Hydrogen in a spherical cavity with a screening cloud: Temple and Lehmann bounds

In atomic units, H = −½∇² − 1/r + 0.375 − 0.0078125r² acts in the 3D continuum region r < 4, with ψ = 0 at r = 4. The terms after the first two are the potential of a uniform cloud of charge −1 that fills the ball. Enclose E, the second level with ℓ = 2. Levels are counted within that sector.

Bounds, including intermediate ones, are rounded outwards (lower ones down, upper ones up). Gaps and percentages come from the printed numbers.

If E < ρ ≤ E₃, the third level, then (H − E)(H − ρ) ≥ 0. That gives Temple's E ≥ ⟨H⟩ − variance/(ρ − ⟨H⟩) whenever ⟨H⟩ < ρ. The terms 0.375 − 0.0078125r² are at least 0.25. Removing the wall at r = 4 lowers every level, to the Coulomb level n = 2 + 3 = 5, so E₃ ≥ −1²/(2·5²) + 0.25 = 0.2300. A share 0.11 of the kinetic energy holds −1/r above its level n = 3, −(1/18)/0.11. The other 0.89 sees the empty cavity, whose third level exceeds 4.745, so E₃ ≥ 0.89·4.745 − (1/18)/0.11 + 0.25 ≥ 3.967. The tangent 1/r ≤ (19/32)/r² + 8/19 turns the empty cavity's Bessel order 5/2 into 9/4. That function's third positive zero exceeds 11.972, so E₃ ≥ 11.972²/32 − 8/19 + 0.25 ≥ 4.307. Rounding down, take ρ = 4.3.

Put r = 4x and write the radial function as r² f(x). On 0 < x < 1,
  Hf = [−x f″ − 6f′ − (8 − 12x + 4x³)f]/(32x).
The measure is x⁶ dx, and f needs f(1) = 0. The first three basis functions are
  f₁ = 1 − x,  Hf₁ = −(1/16)/x + 5/8 − (3/8)x − (1/8)x² + (1/8)x³
  f₂ = x − x²,  Hf₂ = −(3/16)/x + 3/16 + (5/8)x − (3/8)x² − (1/8)x³ + (1/8)x⁴
  f₃ = x² − x³,  Hf₃ = −7/16 + ½x + (5/8)x² − (3/8)x³ − (1/8)x⁴ + (1/8)x⁵
i, j | ⟨fᵢ, fⱼ⟩ | ⟨fᵢ, Hfⱼ⟩ | ⟨Hfᵢ, Hfⱼ⟩
1, 1 | 1/252 | 467/110880 | 21887/3294720
1, 2 | 1/360 | 1423/443520 | 298373/46126080
2, 2 | 1/495 | 7627/2882880 | 16001/2306304
1, 3 | 1/495 | 2077/823680 | 48739/7687680
2, 3 | 1/660 | 1413/640640 | 332291/46126080
3, 3 | 1/858 | 2773/1441440 | 3050627/392071680

The 2×2 secular equation 768768ε² − 3023968ε + 2170395 = 0 has roots 0.94454 and 2.9890 (rounded up), so E ≤ 2.9890. Lehmann's vector, which maximizes the Temple bound, is near
  f = 2f₁ − f₂ = 2 − 3x + x²,
  Hf = (1/16)/x + 17/16 − (11/8)x + (1/8)x² + (3/8)x³ − (1/8)x⁴,
with ⟨H⟩ = 19197/19552 ≈ 0.9818 and variance 0.1618. Subtracting 0.1618/3.318 ≈ 0.0488 gives E ≥ 0.9330.
The 3×3 secular equation ε³ − 9.59478ε² + 23.1957ε − 14.1915 ≈ 0 has roots 0.94449, 2.4065 and 6.2439 (rounded up), so E ≤ 2.4065. Lehmann's vector is near
  f = 13f₁ − 32f₂ + 18f₃ = 13 − 45x + 50x² − 18x³,
  Hf = (83/16)/x − 23/4 − (127/8)x + (173/8)x² − (9/8)x³ − (25/4)x⁴ + (9/4)x⁵,
with ⟨H⟩ = 10125/4204 ≈ 2.40842 and variance 0.07706. Subtracting 0.07706/1.892 ≈ 0.04073 gives E ≥ 2.3676.

More polynomials close the gap, which is given relative to Δ = E₃ − E ≈ 2.09:
functions | Ritz upper | Temple with Ritz's vector | Lehmann lower | gap/Δ | seconds
2 | 3.0 | −2.3 | 0.9 | 1.0 | 0.002
3 | 2.407 | 2.343 | 2.370 | 0.018 | 0.003
4 | 2.406 | 2.308 | 2.370 | 0.017 | 0.004
5 | 2.39711 | 2.39583 | 2.39674 | 1.8e-4 | 0.005
7 | 2.3970683 | 2.3970617 | 2.3970665 | 8.6e-7 | 0.009
9 | 2.3970682102 | 2.3970682002 | 2.3970682076 | 1.2e-9 | 0.01

The lower bound that each floor gives, with three functions (the last is min Hψ/ψ for a polynomial with two nodes):
floor | ρ | Lehmann
free atom | 0.23 | no bound
shared kinetic energy | 3.967 | 2.3620
inverse-square tangent | 4.307 | 2.3707
local energy | 4.49 | 2.3742
At ρ = 4.3, raising the lower bound from 2.370 to 2.3970682076 closes 73% of the 3-function gap.

Local-energy bounds on the lowest level at four values of ℓ:
ℓ | lower | upper
0 | −0.1264 | −0.1263
1 | 0.4775 | 0.4776
2 | 0.9443 | 0.9444
3 | 1.4588 | 1.4589
So E lies above the lowest levels of ℓ = 0, 1, 2 and 3.